Bounds on ground-state correlations in the t–J model on the ladder with decorated rungs at n = 4/9

Spin-½ electrons move on an infinite one-dimensional lattice with sites A, B and C in each cell, and the operators c are projected so that no site is doubly occupied. Each cell's bonds, with the far end's cell offset in brackets, are of two types:
  α (legs): A–A(1), C–C(1), with t = 1, J = 1
  β (rungs): A–B, B–C, with t = 0.5, J = 0.25
Coordination numbers are 3 for A and C, and 2 for B.

  H = Σ_bonds [−t T_ij + J(S_i·S_j − (1/4) n_i n_j)],

with T_ij = Σ_σ (c†_iσ c_jσ + h.c.), n_i = n_i↑ + n_i↓ and S_i the spin at i. There are n = 4/9 electrons per site, or 4/3 per cell, and e is the ground-state energy per site. What can be proved about ⟨S(A0)·S(B0)⟩ and ⟨n(A0)⟩ and about other local means, in any ground state averaged over the translations and point symmetries of H? Sites are named by position, so B1 is site B of cell 1.

Bounds and proved ranges are rounded outwards (lower ends down, upper ends up), and a tiny safety margin can shift even round values. Percentages and ratios come from the printed numbers.

Averaging also over spin rotations changes none of the means bounded here. The state's expectation values (moments) have the given density, and obey four more kinds of constraint. Minimizing and maximizing a mean over all symmetric moments that do so is a semidefinite program, whose dual certifies the range.

Positivity: ⟨O†O⟩ ≥ 0 for every O on one bond, and for all linear combinations of the following. Operators are taken from windows: those of radius 0 to 5, counted in bonds, around the sites A0 A1 A2 A3 A4 A5 A6 A7 hold 8, 18, 30, 36, 42 and 48 sites. The largest supplies c_i. That of radius 1 supplies S_i; n_i; c†_i c_j; c_i c_j; ñ_i c_j; S_i c_j. Here a pair i, j is a bond; ñ_i = n_i − 2/3. Adjoints and all spin components are included. These involve 902 moments and give e ≥ −0.6798.

Energy: a ground state lies below every trial state. Uncorrelated sites, filled at random, have energy −10/243. A Fermi sea with one fixed spin direction on each site (a net spin of 0.22 per site) gives e ≤ −0.5286. Matrix-product states of bond dimension 16, 40 and 100 give e ≤ −0.6087, −0.6260 and −0.6322. So the moments' energy is held below −0.6322.

Stationarity: ⟨[H, O]⟩ = 0 for every number-conserving O. A search among O of low degree gave eleven independent equations with no new moments, raising the bound to −0.6792. An example follows. We write S_ij = ½ c†_i σ c_j + h.c. (σ being the Pauli matrices).
O = Σ_σ c†_iσ c_jσ − h.c., with i = B0, j = A0, gives after merging equivalent terms
  −⟨n(A0)⟩ + ⟨n(B0)⟩ − 0.5⟨T(A0,C0)⟩ + 2⟨T(B0,A1)⟩ − 0.0625⟨n(A0) T(B0,C0)⟩ + 0.25⟨n(B0) T(A0,C0)⟩ + 0.25⟨S(A0)·S(B0,C0)⟩ − ⟨S(B0)·S(A0,C0)⟩ − ⟨n(A0) T(B0,A1)⟩ + 0.5⟨n(A1) T(A0,B0)⟩ + 4⟨S(A0)·S(B0,A1)⟩ − 2⟨S(A1)·S(A0,B0)⟩ = 0.
From the best trial state's unrounded means these terms are about −0.57, 0.19, −0.01, 0.46, −0.01, −0.01, −0.002, 0.03, −0.07, 0.10, −0.29 and 0.18, which cancel to two decimals. Without stationarity, the moments found at the lowest and highest ⟨S(A0)·S(B0)⟩ make it 0.20 and 0.27.

Stability: the state is a ground state of H − μN for some chemical potential μ, so ⟨O†[H − μN, O]⟩ ≥ 0. This is imposed for linear combinations of one-site operators from the window of radius 1. Since μ is unknown, they have to conserve N. For Hermitian O it is the sum rule ⟨[O, [H, O]]⟩ ≥ 0:
  O = n(A0) gives 0.5⟨T(A0,B0)⟩ + 2⟨T(A0,A1)⟩ ≥ 0;
  O = Sᶻ(A0) gives 0.125⟨T(A0,B0)⟩ − (1/6)⟨S(A0)·S(B0)⟩ + 0.5⟨T(A0,A1)⟩ − (4/3)⟨S(A0)·S(A1)⟩ ≥ 0.

The table has the proved ranges as constraints are added, and then as some are weakened again.
constraints | ⟨S(A0)·S(B0)⟩ | ⟨n(A0)⟩ | seconds
single bonds and energy | −0.334 to 0.101 | 0.271 to 0.667 | <0.1
positivity and energy | −0.129 to 0.039 | 0.432 to 0.655 | 9
+ stationarity | −0.126 to 0.037 | 0.468 to 0.636 | 10
+ stability | −0.126 to 0.037 | 0.468 to 0.636 | 10
all four, with the mean-field ceiling −0.5286 | −0.216 to 0.071 | 0.355 to 0.655 | 10
no energy ceiling | −0.334 to 0.097 | 0.177 to 0.667 | 9
no energy ceiling and no stability | −0.334 to 0.112 | 0.177 to 0.667 | 7
For ⟨S(A0)·S(B0)⟩, stationarity narrows the range by 3.0%. With no ceiling it is 2.6 times as wide. For ⟨n(A0)⟩, stationarity narrows the range by 25%. With no ceiling it is 2.9 times as wide.

With all constraints, the proved ranges are these, beside uncertified values.
mean | bonds apart | proved range | best trial state | mean field
⟨n(A0)⟩ | 0 | 0.468 to 0.636 | 0.571 | 0.475
⟨n(B0)⟩ | 0 | 0.062 to 0.397 | 0.192 | 0.384
⟨T(A0,A1)⟩ | 1 | 0.400 to 0.658 | 0.548 | 0.556
⟨T(A0,B0)⟩ | 1 | 0.195 to 0.617 | 0.397 | 0.474
⟨T(A0,A2)⟩ | 2 | −0.108 to 0.460 | 0.263 | 0.027
⟨T(A0,B1)⟩ | 2 | 0.001 to 0.349 | 0.228 | 0.052
⟨S(A0)·S(B0)⟩ | 1 | −0.126 to 0.037 | −0.014 | 0.032
⟨S(A0)·S(A1)⟩ | 1 | −0.220 to −0.015 | −0.127 | 0.037
⟨S(A0)·S(B1)⟩ | 2 | −0.170 to 0.138 | −0.018 | 0.045
⟨S(A0)·S(A2)⟩ | 2 | −0.271 to 0.193 | −0.044 | 0.056
⟨n(A0) n(B0)⟩ | 1 | 0.000 to 0.200 | 0.075 | 0.126
⟨n(A0) n(A1)⟩ | 1 | 0.116 to 0.373 | 0.267 | 0.148
⟨n(A0) n(B1)⟩ | 2 | 0.001 to 0.246 | 0.102 | 0.182
⟨n(A0) n(A2)⟩ | 2 | 0.167 to 0.454 | 0.311 | 0.225

The sign of the spin correlation is antiferromagnetic for ⟨S(A0)·S(A1)⟩, and left open for ⟨S(A0)·S(B0)⟩, ⟨S(A0)·S(B1)⟩ and ⟨S(A0)·S(A2)⟩. The ranges prove, for instance, ⟨n(A0)⟩ > ⟨n(B0)⟩. They exclude the mean-field value of ⟨S(A0)·S(A1)⟩. The energy itself is known to 8.0% of the 0.5910 gained over the uncorrelated sites: −0.6792 ≤ e ≤ −0.6322.